Proving the ground-state spin of ions of spin 1 and 3/2 joined by a ligand at 90° as the crystal field varies

The cluster has seven orbitals and nine electrons, with model parameters in eV:
- ion A: orbitals d₁ and d₂ at ε = −3.8; U = 4, J = 0.6
- ligand L: orbitals x and y at ε = −8; U = 4, J = 0.8
- ion B: orbitals d₁, d₂ and d₃ at ε = −6.6; U = 4, J = 0.6
Each atom has Σ εᵢnᵢ + U Σ nᵢ↑nᵢ↓, plus Kanamori's (U − 5J/2)nᵢnⱼ − 2J Sᵢ·Sⱼ + J(c†ᵢ↑c†ᵢ↓cⱼ↓cⱼ↑ + h.c.) for each pair of its orbitals. The hopping −t Σσ (c†ᵢσ cⱼσ + h.c.) has t = 0.42 for A(d₁)–L(x), A(d₁)–L(y) and B(d₁)–L(y); t = −0.42 for B(d₁)–L(x).

Let H(λ) be this Hamiltonian with λ eV added to the levels of A(d₂) and B(d₂). E(S) is the finite model's lowest energy with nine electrons and total spin S. Which spin is lowest at each point of 2 ≤ λ ≤ 4?

Lower bounds are rounded down, intervals where the spin is proved are rounded inwards, and those that contain a crossing outwards. Percentages come from the printed intervals.

Values on a grid prove nothing in between, but each E is a minimum of functions linear in λ, and so is concave. It therefore lies above the chord through any two lower bounds, between their points, and below the straight line ⟨H(λ)⟩ of any one trial state, whose slope is that state's occupation of the raised orbitals. The lower bounds below come from verified Cholesky factorizations (the numbers of multiplets are 490 for S = 1/2 and 224 for S = 3/2; 0.2 s in all), and the lines from the lowest state at each point, rounded upwards.

λ | E(1/2) ≥ | line above E(1/2) | E(3/2) ≥ | line above E(3/2) | other spins ≥
2 | −30.8244 | −34.8243 + 2.0001λ | −31.0043 | −33.0963 + 1.0461λ | −30.8251
2.25 | −30.7004 | −30.8585 + 0.0704λ | −30.7441 | −33.0757 + 1.0364λ | −30.3251
2.295 | −30.6973 | −30.8525 + 0.0677λ | −30.6975 | −33.0725 + 1.0349λ | −30.2351
4 | −30.6305 | −30.721 + 0.0227λ | −28.9585 | −33.0039 + 1.0114λ | −26.8251

The lines above E(3/2) from λ = 2 and 2.25 meet at λ ≈ 2.1237, at a height of −30.8747. The nearest rival chord, under E(1/2), is at −30.7630 there and clears both ends too, so S = 3/2 on that whole interval. Between λ = 4 and 2.295, the chord under E(3/2) minus the line −30.721 + 0.0227λ above E(1/2) goes from 1.6717 to −0.0285965, which gives S = 1/2 from 4 down to 2.324. The points were chosen one at a time, each near the middle of a long stretch that was still open. Using every interval's chords and the lines from its two ends, they decide this much:

point added | proved | share of the range left open
2 and 4 | S = 3/2 on (2, 2.18); S = 1/2 on (2.33, 4) | 7.5%
2.25 | S = 3/2 on (2, 2.2935); S = 1/2 on (2.2964, 4) | 0.15%
2.295 | S = 3/2 on (2, 2.2951); S = 1/2 on (2.2954, 4) | 0.015%

The quartet and the doublet cross somewhere in 2.2951 ≤ λ ≤ 2.2954. At λ = 2.295 their lines' slopes are 1.0349 and 0.0677, so raising λ favours the doublet.